Weighted clusters for the mixed-spin (1/2, 1) XY model on a bond-depleted simple cubic lattice, J = (1, 1, 0.3), Δ = 0

Spins 1/2 (A and B sites) and 1 (C sites) sit on an infinite simple cubic lattice with 1/3 of its bonds removed. Its 3D cell has four sites (A, B1, B2, C), and B1(−1,1,0) is B1 shifted by (−1,1,0) cells. Each cell's eight bonds form three symmetry classes:
class 1, J₁ = 1: A–B1(−1,1,0), A–B2(1,0,0) (making three-site paths)
class 2, J₂ = 1: B1–C, B2–C(1,0,−1) (making three-site paths)
class 3, J₃ = 0.3: A–B1, A–B1(0,1,0), A–B2, A–B2(0,1,0) (making one-dimensional strands)
H = Σ J (SˣᵢSˣⱼ + SʸᵢSʸⱼ + Δ SᶻᵢSᶻⱼ) counts each bond once, with Δ = 0 and ħ = 1. Bound the ground-state energy per site, e.

Bounds are rounded outwards (lower ones down, upper ones up), and the levels in the term-by-term sum down. Gaps and percentages come from the printed numbers.

Let t₁, t₂, t₃ be the means of ⟨SˣSˣ + SʸSʸ⟩ over each class and z₁, z₂, z₃ those of ⟨SᶻSᶻ⟩ over each class. Then e = 0.5 t₁ + 0.5 t₂ + 0.3 t₃. One bond splits by its total Sᶻ, with levels −0.5, 0.5, 0 in class 1; ±√0.5, 0 in class 2; −0.15, 0.15, 0 in class 3. Term by term, e ≥ −(1/2) × 0.5 − (1/2) × 0.7072 − 0.15 = −0.7536.

Any state bounds e from above. These repeat a unit along the given cell vectors, perhaps with commuting or disjoint gates on top, so that interval arithmetic can evaluate them on the infinite lattice.
optimized unit | repeated by | e ≤
four unentangled spins | (1,0,0) (0,1,0) (0,0,1) | −0.45 + 10⁻⁶
four spins with 8 commuting gates exp(−iθSᶻSᶻ), one a bond, in local axes | (1,0,0) (0,1,0) (0,0,1) | −0.4973
one 8-site cluster | (1,1,−2) (1,0,0) (0,1,0) | −0.4996
one 8-site cluster joined by one 4-site gate | (1,1,−2) (1,0,0) (0,1,0) | −0.5034

For Anderson's cluster bound, spread one cell's total couplings, 2 for t₁, 2 for t₂, 1.2 for t₃, 0 for z₁, 0 for z₂ and 0 for z₃, over the matching terms in a cluster, to make an operator W. Averaged over its symmetry copies, ⟨W⟩ = 4e in the ground state, so e ≥ λ/4 for its lowest eigenvalue λ. The weights can be tuned, and other terms added with weights that cancel over equivalent places, since neither changes that average. These are five of 38 clusters tried with tuned weights, each the best trade-off of bound and simplicity in its size range, except II, picked as a weaker contrast:
I, C with its two neighbours and four further sites: C, B1, B2(−1,0,1), A(−2,0,1), A(−1,0,1), A(−1,−1,1), A(1,−1,0)
II, a class-3 square with four of its twelve neighbours: A, B1, A(0,−1,0), B2, A(−1,0,0), A(1,−1,0), C, C(1,0,−1)
III, C with its two neighbours and six further sites: C, B1, B2(−1,0,1), A(1,−1,0), A(−2,0,1), A, A(0,−1,0), A(−1,0,1), A(−1,−1,1)
IV, C with its two neighbours and eight further sites: C, B1, B2(−1,0,1), A(1,−1,0), A(−2,0,1), B2(2,−1,0), B1(−3,1,1), A, A(0,−1,0), A(−1,0,1), A(−1,−1,1)
V, C with its two neighbours and ten further sites: C, B1, B2(−1,0,1), A(1,−1,0), A(−2,0,1), A, A(0,−1,0), A(−1,0,1), A(−1,−1,1), B2, B1(−1,0,1), B2(2,−1,0), B1(−3,1,1)

The table has certified lower bounds on e, with the number of free weights in brackets. The gap is from a row's best bound to the best trial state's energy, relative to that energy's magnitude, 0.5034.
cluster | sites | bonds by class | equal weights | tuned weights | added pair terms | added three-site terms | gap | seconds
I | 7 | 2+2+2 | −0.5422 | −0.5380 (4) | −0.5378 (8) | −0.5378 (12) | 6.8% | 0.4
II | 8 | 2+2+4 | −0.5479 | none free | none free | none free | 8.8% | 0.2
III | 9 | 2+2+4 | −0.5315 | none free | none free | none free | 5.6% | 0.2
IV | 11 | 4+2+4 | −0.5479 | −0.5253 (2) | none free | none free | 4.4% | 1
V | 13 | 4+2+8 | −0.5647 | −0.5244 (4) | none free | not run | 4.2% | 3
On V, tuned weights close 66% of the gap from −0.5647 and added pair terms none. The 7 sites of I beat the 8 of II by 0.0101.

Number the sites of IV from 1 to 11. Each row's terms share its weight evenly.
for | terms | equal weight | mean in a ground state of that W | tuned weight
t₁ | 2–4, 3–5 | 1 | −0.182 | 1.8
t₁ | 4–6, 5–7 | 1 | −0.446 | 0.2
t₂ | 1–2, 1–3 | 2 | −0.634 | 2
t₃ | 2–8, 2–9, 3–10, 3–11 | 1.2 | −0.247 | 1.2
z₁ | 2–4, 3–5 | 0 | −0.022 | −0.2
z₁ | 4–6, 5–7 | 0 | −0.196 | 0.2
z₂ | 1–2, 1–3 | 0 | −0.163 | 0
z₃ | 2–8, 2–9, 3–10, 3–11 | 0 | −0.027 | 0
Equal weights let t₁ be −0.446 on 4–6 but −0.182 on the equivalent 2–4. Tuning gives these two terms the weights 0.10 and 0.90, and both means become −0.300 in a mixture of the tuned W's lowest states. For total Sᶻ = 0, 1, 2, 3, 4, W's lowest levels are −2.1013, −2.0878, −2.0420, −1.9439, −1.7246, and no other sector goes below the least of them. With these rounded weights, interval Cholesky factorization proves W ≥ −2.1014, so e ≥ −0.5254. The table's −0.5253 comes from a separate certificate, with the weights tuned to seven decimals.

The best lower bound is the table's entry for V with tuned weights, whose certificate isn't printed. So −0.5244 ≤ e ≤ −0.5034, which is 0.0534 to 0.0744 below the unentangled state's −0.45. Quantum Monte Carlo on 1024 sites at temperature 1/20 gives an uncertified −0.5064 ± 0.0001, 86% of the way from the lower bound to the upper.
uncertified mean | optimum of cluster V | best trial state | difference × coefficient in e
t₁ | −0.2989 | −0.2754 | 0.0118
t₂ | −0.6030 | −0.6102 | −0.0036
t₃ | −0.2448 | −0.2023 | 0.0128
z₁ | −0.0646 | −0.0481 | 0.0000
z₂ | −0.1316 | −0.1351 | 0.0000
z₃ | −0.0211 | 0.0000 | 0.0000
The last column adds up to 0.0210, which is cluster V's gap.

Retuning cluster IV, without added terms, at other values of Δ gives these bounds, beside some of its uncertified means:
Δ | e ≥ | z₁ | z₂ | z₃
−0.6 | −0.4727 | −0.04 | −0.08 | −0.02
−0.4 | −0.4880 | −0.05 | −0.10 | −0.02
−0.2 | −0.5056 | −0.06 | −0.12 | −0.02
0.2 | −0.5471 | −0.07 | −0.14 | −0.02
0.4 | −0.5709 | −0.08 | −0.16 | −0.02
0.8 | −0.6254 | −0.10 | −0.20 | −0.02
Used as a trial state at another Δ, the original ground state has energy e + (0.5 z₁ + 0.5 z₂ + 0.3 z₃)(Δ), which can't be below that row's bound. Since e ≤ −0.5034, Δ = 0.8 gives 0.5 z₁ + 0.5 z₂ + 0.3 z₃ ≥ (−0.6254 + 0.5034)/0.8 ≥ −0.153 and Δ = −0.6 gives 0.5 z₁ + 0.5 z₂ + 0.3 z₃ ≤ (−0.4727 + 0.5034)/(−0.6) ≤ −0.051.